Ranking 4 shapes of H₆⁵⁺

Shape I: Sites 1–6 are fixed at (0,0,0), (0,1,1), (1,0,1), (1,2,1), (2,1,1) and (2,2,2), in units of 1.4/√2.
Shape II: Sites 1–6 are fixed at (0,0,1), (0,1,0), (1,0,0), (1,2,0), (2,1,0) and (2,2,1), in units of 1.4/√2.
Shape III: Sites 1–6 are fixed at (0,0,0), (0,1,1), (1,0,1), (1,1,2), (1,2,1) and (2,1,1), in units of 1.4/√2.
Shape IV: Sites 1–6 are fixed at (0,0,0), (0,1,1), (0,2,0), (1,0,1), (1,1,2) and (2,0,0), in units of 1.4/√2.
Each site holds a proton. An electron in ℝ³ has H = −½Δ − Σ Zᵢ/rᵢ in atomic units, Zᵢ being the 6 charges and rᵢ its distances to them. How do I, II, III and IV rank by the ground energy E, and by E + U with the nuclear repulsion U?

Bounds are rounded outwards (lower ones down, upper ones up). Differences and the percentage come from the printed bounds.

First, each one's point group, its repulsion, and the upper bound from an atomic orbital exp(−Zᵢrᵢ) on the best site:
I (C₂h): U = 8/1.4 + 2/√3.92 + 4/√5.88 + 1/√11.76 is in [8.665616, 8.665617]. Site 2 feels the potential 3/1.4 + 1/1.98 + 1/2.42 ≈ 3.06, and gives E ≤ −3.20.
II (C₂v): U = 8/1.4 + 2/√3.92 + 4/√5.88 + 1/2.8 is in [8.731153, 8.731154]. Site 2 is as in I.
III (Cs): U = 10/1.4 + 2/√3.92 + 3/√5.88 is in [9.390188, 9.390189]. Site 2 feels the potential 4/1.4 + 1/1.98 ≈ 3.36, and gives E ≤ −3.41.
IV (Cs): U = 7/1.4 + 2/√3.92 + 5/√5.88 + 1/2.8 is in [8.429260, 8.429261]. Site 2 feels the potential 4/1.4 + 1/2.42 ≈ 3.27, and gives E ≤ −3.34.

By Lieb's monotonicity theorem, E can't fall if none of the 15 distances shrinks.
E(II) ≤ E(I): going from one to the other stretches R₁₆ from 2.8 to 3.43.
E(III) ≤ E(II): sending III's sites 1–6 to II's 1, 2, 3, 4, 6, 5 stretches R₁₅ from 2.42 to 2.8, R₂₅ from 1.4 to 2.42, R₃₄ from 1.4 to 1.98 and R₃₅ from 1.98 to 2.42.
E(III) ≤ E(IV): sending III's sites 1–6 to IV's 3, 1, 2, 4, 6, 5 stretches R₁₂ from 1.4 to 1.98, R₁₅ from 2.42 to 2.8, R₂₅ from 1.4 to 1.98, R₂₆ from 1.98 to 2.42, R₃₅ from 1.98 to 2.42 and R₅₆ from 1.4 to 2.42.

Write E = −k²/2. Relative to −½Δ + k²/2, each k/rᵢ has the eigenvalue 1/n on the nth shell of Sturmians (hydrogen orbitals with exponent k) about its site. Raising these to 1/(N+1) past shell N can only strengthen the attraction, and dropping them only weaken it, so finite matrices enclose E (Birman–Schwinger). The table has these enclosures, and how many of the 6 pairs they order.
N | I | II | III | IV | by E | by E+U | time
2 | [−4.36, −2.78] | [−4.37, −2.81] | [−4.54, −3.10] | [−4.35, −2.74] | 0 | 0 | 80 ms
4 | [−3.96, −3.80] | [−3.99, −3.84] | [−4.255, −4.159] | [−3.96, −3.81] | 3 | 5 | 0.1 s
6 | [−3.936, −3.907] | [−3.959, −3.933] | [−4.239, −4.216] | [−3.935, −3.908] | 3 | 6 | 0.2 s
8 | [−3.931, −3.918] | [−3.954, −3.942] | [−4.2339, −4.2239] | [−3.930, −3.917] | 5 | 6 | 0.6 s
10 | [−3.9286, −3.9222] | [−3.9520, −3.9457] | [−4.2323, −4.2267] | [−3.9275, −3.9210] | 5 | 6 | 2.7 s

N = 10 leaves open I/IV in E. The ground state is invariant under its point group, and the same shells give a floor ρ under the second invariant level. So an invariant Gaussian trial function with variance σ² has Temple's E ≥ ⟨H⟩ − σ²/(ρ − ⟨H⟩).
I: 195 functions (16 s) give E ≤ ⟨H⟩ ≤ −3.9262804 and σ² ≤ 8.00×10⁻⁵; with ρ = −2.31, E(I) ≥ −3.9262804 − 8.00×10⁻⁵/1.6162804 ≥ −3.926330.
IV: 390 functions (29 s) give E ≤ ⟨H⟩ ≤ −3.9251591 and σ² ≤ 4.91×10⁻⁵; with ρ = −2.86, E(IV) ≥ −3.9251591 − 4.91×10⁻⁵/1.0651591 ≥ −3.925206.

With the best bounds above, the differences in E are II − III in [0.274, 0.287], I − II in [0.0193, 0.0258] and IV − I in [0.001074, 0.001171]. So III < II < I < IV. The widest enclosure is 2.1% of the least difference between III and IV, 0.301494. The single orbitals wrongly put IV below I and IV below II. The differences in E + U are I − IV in [0.235184, 0.235283], II − I in [0.0398, 0.0462] and III − II in [0.372, 0.385]. So IV < I < II < III.